Sturmian bounds for H₄³⁺ as a centred triangle

Nucleus 1 (charge 1) is at (0,0,0); nuclei 2–4 (charge 1) are at height z = 0, 3 from the z axis, at azimuths 0°, 120° and 240°. They are held fixed. An electron in ℝ³, at distances r₁, …, r₄ from them, has H = −½Δ − 1/r₁ − 1/r₂ − 1/r₃ − 1/r₄ in atomic units. We enclose its ground energy E.

Bounds are rounded outwards (lower ones down, upper ones up), and the ratios Mv/v up for E's lower bound and down for its upper one. Gaps and percentages of −E come from the printed bounds.

The point group D₃h makes the sites within {2–4} equivalent. The table gives the distances Rᵢⱼ, the potential of the other charges Zⱼ, and ⟨H⟩ (rounded up) in each nucleus's own 1s orbital. Distances, overlaps and matrices are shown rounded, but used unrounded.
site | to 1 | to 2 | to 3 | to 4 | Σ Zⱼ/Rᵢⱼ | 1s energy
1 | 0 | 3 | 3 | 3 | 1.00 | −1.49
2 | 3 | 0 | 5.20 | 5.20 | 0.718 | −1.21
Site 1 gives E ≤ −1.49, and merging all 4 units of charge gives E ≥ −8.

In the inner product of −½Δ + k²/2, k/rᵢ = Σₙ Pᵢₙ/n, where Pᵢₙ projects on the n² Sturmians of shell n about site i (hydrogen orbitals, all with exponent k). So H ≥ −k²/2 exactly when K = Σ ZᵢPᵢₙ/n is at most k (Birman–Schwinger). Past shell N, replacing 1/n by 1/(N+1) raises K and gives a lower bound on E, while replacing it by 0 gives an upper bound. As Σₙ Pᵢₙ = 1, either leaves a finite matrix.

For N = 1, K ≤ 2 + ½Σ ZᵢPᵢ₁, and that sum's nonzero eigenvalues are those of Mᵢⱼ = S(Rᵢⱼ)Zⱼ, with the overlap S(R) = (1+kR)e^(−kR). For a positive v, the top one lies between the least and greatest (Mv)ᵢ/vᵢ (Collatz–Wielandt). At k = 2.55, S(3) = 0.0041 and the rest are under 0.0005. With v = 1 the greatest ratio is 1.013. So K ≤ 2 + 1.013/2 ≤ 2.55, and E ≥ −3.25125.
For the upper bound, K ≥ Σ ZᵢPᵢ₁. At k = 1.2, S(3) = 0.126 and S(5.20) = 0.014. Here are M, with its columns summed over equivalent sites, and a v:
M | 1 | 2–4 | v | Mv/v
1 | 1 | 0.377 | 3 | 1.251
2 | 0.126 | 1.028 | 2 | 1.216
So K reaches 1.216 ≥ 1.2, and E ≤ −0.72.

For N = 2, K ≤ 4/3 + Σ Zᵢ(2Pᵢ₁/3 + Pᵢ₂/6). The ground state is positive, hence symmetric, which leaves 5 functions: the 1s, the 2s and the 2p that points away from the centroid, each summed over equivalent sites and divided by the root of their number. With w = kR, overlaps along a bond are e^(−w) times −2w²/3 (1s, 2s), 1+w−2w²/3+w³/3 (2s, 2s), 2w(1+w)/3 (1s, facing 2p), w(1+w−w²)/3 (2s, facing 2p), 1+w−w³/3 (parallel 2pσ) and 1+w+w²/3 (2pπ). At k = 2.05, let G be the Gram matrix, and d be 2.05 − 4/3 divided by 2Zᵢ/3 or Zᵢ/6. Then G ≤ diag(d) proves K ≤ k.
G | 1s on 1 | 2s on 1 | 1s on 2–4 | 2s on 2–4 | 2p on 2–4 | d
1s on 1 | 1.000 | 0.000 | 0.026 | −0.093 | −0.108 | 1.075
2s on 1 | 0.000 | 1.000 | −0.093 | 0.220 | 0.232 | 4.3
1s on 2–4 | 0.026 | −0.093 | 1.001 | −0.004 | −0.003 | 1.075
2s on 2–4 | −0.093 | 0.220 | −0.004 | 1.016 | 0.015 | 4.3
2p on 2–4 | −0.108 | 0.232 | −0.003 | 0.015 | 1.014 | 4.3
diag(d) − G has the positive pivots 0.0750, 3.30, 0.0625, 3.12 and 3.06, so E ≥ −2.10125.

More shells, with k tuned, give these bounds in interval arithmetic. Only functions invariant under D₃h are needed, as the ground state is positive.
N | functions | tail 4/(N+1) | lower | upper | gap/(−E) | time
1 | 2 | 2 | −3.14 | −0.74 | 158% | 10 ms
2 | 5 | 4/3 | −2.05 | −0.95 | 72% | 10 ms
3 | 11 | 1 | −1.68 | −1.19 | 32% | 10 ms
4 | 20 | 4/5 | −1.58 | −1.39 | 13% | 10 ms
6 | 50 | 4/7 | −1.537 | −1.494 | 2.8% | 10 ms
8 | 101 | 4/9 | −1.527 | −1.506 | 1.4% | 20 ms
12 | 286 | 4/13 | −1.5215 | −1.5149 | 0.43% | 70 ms
16 | 618 | 4/17 | −1.5202 | −1.5171 | 0.20% | 0.4 s
20 | 1139 | 4/21 | −1.5197 | −1.5179 | 0.12% | 1.3 s
From N = 12 to 20 the gap falls like N^−2.5. The upper bound passes site 1's −1.49 by N = 6. An uncertified Ritz calculation in 172 Gaussians gives −1.5189.

A cut only misprices the weight beyond it. Here, uncertified, are the N = 20 trial state's weights ⟨Pᵢₙ⟩ in percent, the Gaussians' ⟨1/rᵢ⟩ = −∂E/∂Zᵢ, and the same derivative of the N = 2 lower bound.
site | n=1 | 2 | 3 | 4 | 5 | 6 | n>6 | ⟨1/rᵢ⟩ | at N=2
1 | 67.7 | 22.2 | 5.3 | 2.7 | 0.7 | 0.4 | 1.0 | 0.947 | 1.32
2 | 5.2 | 9.9 | 23.9 | 31.8 | 16.8 | 3.9 | 8.5 | 0.358 | 0.837
So ⟨−½Δ⟩ ≈ −1.519 + 0.947 + 3×0.358 ≈ 0.50. Cutting only some sites from 16 shells to 2 drops the lower bound from −1.521 to −2.018 for {2–4} (33% of −E) and −1.532 for {1} (0.72%).

Changing the charge of {1}, at N = 16:
charge | E
0.25 | [−1.0403, −1.0358]
0.5 | [−1.1621, −1.1587]
0.75 | [−1.3151, −1.3125]
1 | [−1.5202, −1.5171]
1.25 | [−1.7922, −1.7862]
1.5 | [−2.134, −2.121]
E is concave in it, with slope −⟨1/r₁⟩. So the chords from 1 to 0.75 and 1.25 prove 0.80 ≤ ⟨1/r₁⟩ ≤ 1.11.